Slowest relaxation of a stirred mixture of 4 species

N particles react by
A + B ⇌ 2B, k = 3 forward, 1 back
A + C ⇌ B + C, k = 3 forward, 1 back
A + D ⇌ B + D, k = 3 forward, 1 back
B + C ⇌ B + D, k = 3 forward, 2 back
C + D ⇌ 2D, k = 6 forward, 4 back
at rates k·nn′/N, or k·n(n − 1)/N for like reactants. Bound the master equation's least nonzero decay rate Δ, over all compositions, as N → ∞.

All bounds are rounded outwards (lower ones down, upper ones up). The percentage width comes from the printed bounds.

Write dp/dt = −Hp/N. Detailed balance holds at A:B:C:D = 1:3:2:3, so H is similar to a sum of positive terms hᵢⱼ, one for each pair of particles. It conserves n(C) + n(D). Two particles: H = [[3,−2], [−3,2]] on AB,BB; H = [[3,0,−1,0], [0,3,0,−1], [−3,0,4,−2], [0,−3,−3,3]] on AC,AD,BC,BD; H = [[6,−8], [−6,8]] on CD,DD; and H = 0 on any other pair. So a pair term has norm 14.

Upper bounds. The fractions obey a′ = −3ab − 3ac − 3ad + b² + bc + bd, b′ = 3ab + 3ac + 3ad − b² − bc − bd, c′ = −3bc + 2bd − 6cd + 4d², d′ = 3bc − 2bd + 6cd − 4d². Near an equilibrium, linear observables are eigenfunctions up to an error of order 1/√N, so each nonzero eigenvalue x of the linearized dynamics is at least Δ. Among the species present, its matrix is minus the Jacobian. For absent species it is instead minus the rate matrix of one such particle in that background, which counts as lost when a reaction leaves two of them. A search for equilibria with low x gave these examples. By composition A:B:C:D,
1:0:0:0 has [[0,0,0,0], [0,3,0,0], [0,0,3,0], [0,0,0,3]], x(x − 3)³ = 0, so Δ ≤ 3.
0:0:1:0 has [[3,−1,0,0], [−3,4,0,0], [0,0,0,0], [0,0,0,6]], x(x − 6)(x² − 7x + 9) = 0, so Δ ≤ (7 − √13)/2 ≤ 1.6973.
1:3:0:0 has [[9,−3,0,0], [−9,3,0,0], [0,0,9,−6], [0,0,−9,6]]/4, x²(x − 3)(4x − 15) = 0, so Δ ≤ 3.
6:18:2:3 has [[69,−23,0,0], [−69,23,0,0], [0,0,72,−48], [0,0,−72,48]]/29, x²(29x − 92)(29x − 120) = 0, so Δ ≤ 92/29.
1:3:2:3 has [[24,−8,0,0], [−24,8,0,0], [0,0,27,−18], [0,0,−27,18]]/9, x²(9x − 32)(x − 5) = 0, so Δ ≤ 32/9.
1:3:4:6 has [[39,−13,0,0], [−39,13,0,0], [0,0,45,−30], [0,0,−45,30]]/14, x²(7x − 26)(14x − 75) = 0, so Δ ≤ 26/7.

Lower bounds. H² sums products of pair terms that coincide (≥ 0), share one particle (T) or are disjoint (R ≥ 0). If T + tR ≥ κH for n particles and some fixed t, averaging over the n-subsets of N particles gives T + tR(n − 3)/(N − 3) ≥ κH(N − 2)/(n − 2). For large N the left side is at most H², so Δ ≥ κ/(n − 2). For n = 3, κ is the least generalized eigenvalue away from the zero mode. On the classes of connected states on which H acts:
AAB,ABB,BBB: H = [[6,−2,0], [−6,8,−6], [0,−6,6]], T = [[18,−18,12], [−54,72,−54], [36,−54,42]], (κ − 1)(κ − 9) = 0, κ = 1
AAC,AAD,ABC,ABD,BBC,BBD: H = [[6,0,−1,0,0,0], [0,6,0,−1,0,0], [−6,0,10,−2,−4,0], [0,−6,−3,9,0,−4], [0,0,−6,0,10,−4], [0,0,0,−6,−6,8]], T = [[18,0,−9,0,4,0], [0,18,0,−9,0,4], [−54,0,84,−24,−56,20], [0,−54,−36,72,30,−46], [36,0,−84,30,88,−44], [0,36,45,−69,−66,66]], (2κ − 3)(κ − 7)(13κ³ − 228κ² + 969κ − 1170) = 0, κ = 3/2
ACC,ACD,ADD,BCC,BCD,BDD: H = [[6,0,0,−2,0,0], [0,12,−8,0,−2,0], [0,−6,14,0,0,−2], [−6,0,0,8,−2,0], [0,−6,0,−6,13,−12], [0,0,−6,0,−9,14]], T = [[24,0,0,−14,2,0], [0,96,−96,6,−37,36], [0,−72,120,0,27,−44], [−42,6,0,38,−28,24], [18,−111,108,−84,174,−184], [0,81,−132,54,−138,168]], (κ − 4)(64κ⁴ − 1780κ³ + 14441κ² − 36417κ + 7023) = 0, κ = 0.2099
CCD,CDD,DDD: H = [[12,−8,0], [−12,20,−24], [0,−12,24]], T = [[72,−144,192], [−216,504,−720], [144,−360,528]], κ² − 28κ + 36 = 0, κ = 14 − 4√10
So Δ ≥ 0.209.
For n = 4, t = 1, κ is the least generalized eigenvalue away from the zero mode. On the classes of connected states on which H acts:
AAAB,AABB,ABBB,BBBB: H = [[9,−2,0,0], [−9,14,−6,0], [0,−12,15,−12], [0,0,−9,12]], T + R = [[54,−36,12,0], [−162,216,−144,72], [108,−288,330,−264], [0,108,−198,192]], (κ − 10)(κ² − 25κ + 54) = 0, κ = (25 − √409)/2
the 8 states connected to AAAC: (6κ³ − 185κ² + 1526κ − 3264)(457κ⁴ − 24850κ³ + 429312κ² − 2788248κ + 5986800) = 0, κ = 3.355
the 9 states connected to AACC: κ = 3.753
the 8 states connected to ACCC: κ = 1.166
CCCD,CCDD,CDDD,DDDD: H = [[18,−8,0,0], [−18,32,−24,0], [0,−24,42,−48], [0,0,−18,48]], T + R = [[216,−288,192,0], [−648,1296,−1440,1152], [432,−1440,2616,−3648], [0,432,−1368,2496]], (κ − 28)(κ² − 70κ + 216) = 0, κ = 35 − √1009
So Δ ≥ 0.583.

Lower bounds on Δ as n grows. Knabe's version uses only the n-particle gap ε and the pair term's norm, and the other columns are κ/(n − 2):
n | largest matrix | gap ε of H ≥ | Knabe (ε − 14)/(n − 2) | t = 0 | t = 1 | t = 100 | seconds
3 | 6 | 3.672 | none | 0.209 | 0.209 | 0.209 | 0.05
4 | 9 | 5.091 | none | 0.441 | 0.583 | 1.15 | 0.06
5 | 12 | 6.591 | none | 0.588 | 0.849 | 1.51 | 0.06
7 | 20 | 9.819 | none | 0.786 | 1.19 | 1.669 | 0.07
10 | 36 | 14.9 | 9/80 | 0.976 | 1.43 | 1.6918 | 0.1
15 | 72 | 23.43 | 0.725 | 1 | 1.55 | 1.6946 | 0.5
25 | 182 | 40.43 | 1.14 | 0.999 | 1.624 | 1.6958 | 2

So 1.6958 ≤ Δ ≤ 1.6973, a width of 0.088% of the upper bound. A worst state (uncertified) at n = 25, t = 100 has mean composition 3:1:96:≈0%, against 0:0:100:0% for the best equilibrium above.